4 + 8 unequal charges on the sphere S² with the long-range repulsion −r

12 classical particles lie on the unit sphere in ℝ³: 4 of kind A with charge q = 1 and 8 of kind B with charge q = 6. A pair at chord distance r has the energy qq′ times −r. Enclose the lowest total energy E₀.

Bounds are rounded outwards (lower ones down, upper ones up). Unless stated otherwise, gaps come from the printed bounds.

With t = x·y = 1 − r²/2, two unit charges have f(t) = −(2 − 2t)^(1/2). The zonal polynomials of S² are P₁ = t, P₂ = (3t² − 1)/2, P₃ = (5t³ − 3t)/2, P₄ = (35t⁴ − 30t² + 3)/8, … By the addition theorem, Σ_ij z_i z_j P_k(t_ij) ≥ 0 for any weights z.

First take z = q. Then any h = Σ c_k P_k ≤ f with c₁, c₂, … ≥ 0 gives E₀ ≥ [2704c₀ − 292h(1)]/2, as Σq = 52 and Σq² = 292. That is the Delsarte–Yudin problem for M = 676/73 ≈ 9.26 equal particles. If their low multipoles vanished, a particle's partners would have Σ t^j = M⟨t^j⟩ − 1, with the uniform average ⟨t^j⟩, that is −1, 2.0868, −1, 0.8521, −1, … The best h of degree m touches f at the nodes t of their Gauss or Radau rule, with weights w, and proves 146 Σ w f. The table uses the unrounded t and w.
m | t (w) | f(t) | lower bound
1 | −0.121 (8.26) | −1.497 | −1805.9
2 | −1 (1.95), 0.150 (6.32) | −2.000, −1.304 | −1770.37
3 | −0.683 (3.55), 0.303 (4.71) | −1.835, −1.181 | −1763.18
4 | −1 (0.21), −0.646 (3.43), 0.310 (4.62) | −2.000, −1.814, −1.175 | −1763.03

A single h touches f at the same t for all pairs, whatever their charges. Instead give pairs of the kinds a and b their own h_ab = c_ab + Σ G_k[a, b] P_k ≤ f. If the matrices G_k are positive semidefinite, each multipole term T_k = ½ Σ_ij q_i q_j G_k[a_i, a_j] P_k(t_ij) is nonnegative, and E is a constant plus Σ_pairs qq′(f − h_ab) + Σ T_k. A certificate of degree 4, checked in interval arithmetic, is
h_AA = −1.35411 + 0.7971 P₁ + 0.1864 P₂ + 0.0866 P₃ + 0.0514 P₄
h_AB = −1.34332 + 0.7748 P₁ + 0.1552 P₂ + 0.0491 P₃ + 0.012 P₄
h_BB = −1.35138 + 0.7532 P₁ + 0.1293 P₂ + 0.0286 P₃ + 0.0029 P₄
The G_k pass an exact positivity test, with determinants 6.1×10⁻⁵, 1.4×10⁻⁵, 6.6×10⁻⁵, 5.1×10⁻⁶. The constant is qq′c_ab for each pair, less ½q² Σ_k G_k[a, a] for each particle:
E₀ ≥ 6 × (−1.35411) + 192 × (−1.34332) + 1008 × (−1.35138) − 2 × 1.1215 − 144 × 0.914 = −1762.09214.

Semidefinite programs give the best certificates. The middle columns are the dual optimum's nearest shell with at least 0.05 partners, as t (partners), and are uncertified.
degree | A around A | A around B | B around B | lower bound | seconds
1 | 0.075 (3) | −0.027 (4) | −0.14 (7) | −1805.5 | 0.05
2 | 0.439 (3) | 0.292 (2.94) | 0.117 (5.4) | −1769.93 | 0.07
4 | 0.854 (1.57) | 0.55 (1.8) | 0.245 (4.21) | −1762.067 | 0.1
5 | 0.874 (2.29) | 0.519 (1.78) | 0.253 (4.17) | −1762.037 | 0.1
9 | 0.917 (1.25) | 0.558 (1.7) | 0.256 (4.05) | −1761.8834 | 0.3
16 | 0.913 (1.25) | 0.56 (1.69) | 0.257 (4.04) | −1761.8788 | 0.6

The best of 800 numerical descents (point group D2) has its nearest pairs in these ranges (up to four in a row).
pairs | t (partners) | energy of all such pairs
A around A | 0.95 (1), −0.95 to −1 (2) | −8.5890
A around B | 0.62 to 0.59 (1), 0.45 (0.5), 0.38 (0.5), −0.37 (0.5) | −261.3141
B around B | 0.28 to 0.24 (4), −0.45 to −0.48 (1), −0.78 to −0.79 (2) | −1491.8988
So −1761.8788 ≤ E₀ ≤ −1761.8019. Relative to the correlation energy (the 153.8 saved over random positions), the gap is 0.80% with a single h of degree 4, and with matrices 28% at degree 1, 5.3% at 2, 0.17% at 4, 0.15% at 5, 0.053% at 9 and 0.050% at 16.

From unrounded values, the last gap comes from f − h on AB pairs (33%), T₇ (24%), f − h on AA pairs (12%), T₈ (9%) and other terms, each no larger (22% in all). In the degree-16 certificate, the top eigenvectors of G₁, G₂, …, times the charges, weight a B 5.82, 4.99, 3.55, 1.33, 0.03 times as much as an A, against the charge ratio 6.